The one-dimensional soft-Coulomb model of He₃²⁺

Four electrons on a continuous line repel by w(r) = 1/√(r² + 2.25), in atomic units. Fixed nuclei of charges 2, 2 and 2 at x = −2.5, 0.5 and 2.5 attract each with v(x) = −2/√((x + 2.5)² + 2.25) − 2/√((x − 0.5)² + 2.25) − 2/√((x − 2.5)² + 2.25). E is the lowest singlet, and E′ the lowest triplet. Nuclear repulsion is not included.

Bounds, including those on v and orbital energies, are rounded outwards (lower ones down, upper ones up). Gaps come from the printed numbers.

Cutting the line at ±12 with Neumann conditions can only lower E, and v ≥ −0.518 outside. With one, two, three or four electrons out there, their repulsion dropped and the rest bounded as below, the energy is at least −6.030 − 0.518 = −6.548, −4.558 − 2 × 0.518 = −5.594, −2.523 − 3 × 0.518 = −4.077 or −4 × 0.518 = −2.072. So a lower bound for |x| < 12 holds on the whole line, up to −6.548.

At the nuclei, v(−2.5) = −4/3 − 2/√11.25 − 2/√27.25 = −2.313, v(0.5) = −2/√11.25 − 4/3 − 2/√6.25 = −2.730 and v(2.5) = −2/√27.25 − 2/√6.25 − 4/3 = −2.516. Inside the cuts, orbitals 1 to 4 have energies of at least −2.523, −2.168, −1.857, −1.493. Dropping w gives E ≥ −2 × 2.523 − 2 × 2.168 = −9.382.

A preliminary trial state gives E ≤ −7.1. Bazley's inequality w ≥ P[P(w + c)⁻¹P]⁻¹P − c holds for any projection P and shift c > 0. If P keeps the orbital products with energy under the cutoff −7.1 + 6c, all others stay at or above −7.1, and a finite matrix gives the bound. Projected singly, the pairs in the orbitals (1,1,2,2), even or odd under exchange, would trade means for harmonic means:
pair | number | ⟨w⟩ | 1/⟨1/(w + 0.02)⟩ − 0.02
(1,1) even | 1 | 0.513 | 0.475
(1,2) odd | 3 | 0.411 − 0.070 ≈ 0.341 | 0.311
(1,2) even | 1 | 0.411 + 0.070 ≈ 0.481 | 0.431
(2,2) even | 1 | 0.414 | 0.339
First order is about −9.382 + 0.513 + 3 × 0.341 + 0.481 + 0.414 ≈ −6.951. The cutoff −6.98 keeps 80 singlets and gives −7.114. The best trial state's main configurations in the first eight orbitals have these uncertified weights.
orbitals | energy | in that matrix's lowest state | in the best trial state
(1,1,2,2) | −2 × 2.523 − 2 × 2.168 = −9.382 | 0.7683 | 0.7660
(1,1,2,4) | −2 × 2.523 − 2.168 − 1.493 = −8.707 | 0.0906 | 0.0914
(1,2,2,3) | −2.523 − 2 × 2.168 − 1.857 = −8.716 | 0.0802 | 0.0804
(1,1,2,3) | −2 × 2.523 − 2.168 − 1.857 = −9.071 | 0.0396 | 0.0397
(1,1,3,3) | −2 × 2.523 − 2 × 1.857 = −8.760 | 0.0105 | 0.0107
(1,2,3,3) | −2.523 − 2.168 − 2 × 1.857 = −8.405 | 0.0024 | 0.0025
(1,2,3,4) | −2.523 − 2.168 − 1.857 − 1.493 = −8.041 | 0.0014 | 0.0014
all others | – | 0.0070 | 0.0079

Rayleigh–Ritz with walls at ±12 gives upper bounds, and gaps are relative to w's effect, 2.27.
c | cutoff | Neumann states | lower | upper | gap | time
0.02 | −6.98 | 80 | −7.1131 | −7.1084 | 0.21% | 60 ms
0.15 | −6.2 | 218 | −7.1103 | −7.1089 | 0.062% | 90 ms
0.3 | −5.3 | 582 | −7.10947 | −7.10904 | 0.019% | 0.22 s
So −7.10947 ≤ E ≤ −7.10904. Removing electrons in turn (the least spin is lowest, by Lieb–Mattis) leaves He₃³⁺ in [−6.02937, −6.02929], costing 1.07967 to 1.08018, then He₃⁴⁺ in [−4.55708, −4.55707], costing 1.47221 to 1.47230, then He₃⁵⁺ in [−2.52227, −2.52226], costing 2.03480 to 2.03482.

The same method encloses the other state.
state | bound without w (inside the cuts) | main orbitals and weight | lower | upper | minus E
lowest triplet | −9.071 | (1,1,2,3), 82% | −6.91445 | −6.91391 | [0.19459, 0.19556]

Moving the three nuclei gives:
spacings | nuclear repulsion | that plus E | E′ − E
2, 1 | 4w(1) + 4w(2) + 4w(3) = 5.0114 | [−3.01966, −3.01899] | [0.31143, 0.31292]
2.5, 1.5 | 4w(1.5) + 4w(2.5) + 4w(4) = 4.1939 | [−3.36816, −3.36762] | [0.25700, 0.25820]
3, 2 | 4w(2) + 4w(3) + 4w(5) = 3.558831 | [−3.55064, −3.55020] | [0.19459, 0.19556]
3.5, 2.5 | 4w(2.5) + 4w(3.5) + 4w(6) = 3.0692 | [−3.62633, −3.62561] | [0.13428, 0.13589]
4.5, 3.5 | 4w(3.5) + 4w(4.5) + 4w(8) = 2.3852 | [−3.63284, −3.63202] | [0.04429, 0.04609]
The total falls at each step outwards.